Spectral gap of a quantum graph with eleven vertices and 19 wires

The wires are AC, AD, AH, BD, BJ, CG, DE, EF, EH, FI, GH, JK of length 1; AB, BC, CF, DI, FG, GJ, HI of length 2. The Hamiltonian is −d²/dx², with ψ continuous and outgoing slopes that add up to zero at each vertex, so λ₁ = 0. Bound the gap λ₂. Then enclose the next levels.

Bounds are rounded outwards (lower ones down, upper ones up). Percentages and ratios come from the printed bounds.

Cutting JK disconnects the graph, so rearrangement compares it only with an interval of the same length 26 (Nicaise): λ₂ ≥ π²/676 ≥ 0.0146.

From above, take ψ linear on each wire, with A = 0, B = 4, C = 0, D = −1, E = −3, F = −4, G = 0, H = −2, I = −5, J = 8, K = 10.

wire | ℓ | ∫ψ′² | ∫ψ | ∫ψ²
AB | 2 | 8 | 4 | 32/3
AC | 1 | 0 | 0 | 0
AD | 1 | 1 | −1/2 | 1/3
AH | 1 | 4 | −1 | 4/3
BC | 2 | 8 | 4 | 32/3
BD | 1 | 25 | 3/2 | 13/3
BJ | 1 | 16 | 6 | 112/3
CF | 2 | 8 | −4 | 32/3
CG | 1 | 0 | 0 | 0
DE | 1 | 4 | −2 | 13/3
DI | 2 | 8 | −6 | 62/3
EF | 1 | 1 | −7/2 | 37/3
EH | 1 | 1 | −5/2 | 19/3
FG | 2 | 8 | −4 | 32/3
FI | 1 | 1 | −9/2 | 61/3
GH | 1 | 4 | −1 | 4/3
GJ | 2 | 32 | 8 | 128/3
HI | 2 | 9/2 | −7 | 26
JK | 1 | 4 | 9 | 244/3
all | 26 | 275/2 | −7/2 | 904/3

With its mean removed, λ₂ ≤ (275/2)/(904/3 − (−7/2)²/26) = 42900/93869 ≤ 0.4571.

On all such functions, ∫ψ′² − 0.45∫ψ² has the diagonal (2.75, 2.1, 2.1, 2.75, 2.55, 2.1, 2.1, 2.75, 1.25, 1.9, 0.85) and the off-diagonals −1.075 for ℓ = 1 and −0.65 for ℓ = 2. Of its pivots 2.75, 1.95, 1.26, 0.568, 0.514, −7.23, 5.18, 5.31, 1.51, 1.38, 0.011, one is negative, so these functions' gap exceeds 0.45. The rest of a general ψ vanishes at the vertices, adds its energy without a cross term, and costs at least π²/4. By Cauchy–Schwarz, 1/λ₂ ≤ 1/0.45 + 4/π², so λ₂ ≥ 0.3805. Dividing the wires into equal elements, the same two arguments give:

length | nodes | lower | upper | width/upper | time
1 | 18 | 0.416 | 0.435 | 4.4% | 1 ms
1/2 | 44 | 0.4191 | 0.4237 | 1.1% | 2 ms
1/4 | 96 | 0.4198 | 0.4210 | 0.29% | 7 ms
1/8 | 200 | 0.41995 | 0.42024 | 0.069% | 20 ms

On a wire of length ℓ, a solution of energy k² is fixed by its end values, which allows an exact count. The number of levels below k² is Σ⌊kℓ/π⌋ plus the number of negative Gaussian pivots of the vertex matrix with diagonal Σ cot kℓ and off-diagonals −1/sin kℓ.

Here every kℓ is below π, so only the pivots count.

k | pivots, A to K | count
0.64808 | 4.24, 2.95, 1.85, 0.674, −0.108, 145, 6.83, 7.56, 2.25, 2.08, 8.7×10⁻⁶ | 1
0.64809 | 4.24, 2.95, 1.85, 0.674, −0.110, 143, 6.83, 7.56, 2.25, 2.08, −5.8×10⁻⁵ | 2

The count alone gives 0.420007 ≤ λ₂ ≤ 0.420021, and its lower bound is 29 times the first one.

The same count encloses the next levels, here beside Friedlander's lower bound (nπ/52)² and the levels ((n − 1)π/26)² of an interval, which are no bound in general.

n | Friedlander | interval | lower | upper
3 | 0.0328 | 0.0584 | 0.7326 | 0.7327
4 | 0.0584 | 0.131 | 0.8060 | 0.8061
5 | 0.0912 | 0.234 | 1.165 | 1.167
6 | 0.131 | 0.365 | 1.440 | 1.441
7 | 0.178 | 0.526 | 1.649 | 1.650
8 | 0.233 | 0.715 | 1.819 | 1.820
9 | 0.295 | 0.934 | 1.956 | 1.958
10 | 0.365 | 1.18 | 2.543 | 2.544
11 | 0.441 | 1.46 | 3.218 | 3.219
12 | 0.525 | 1.77 | 3.529 | 3.530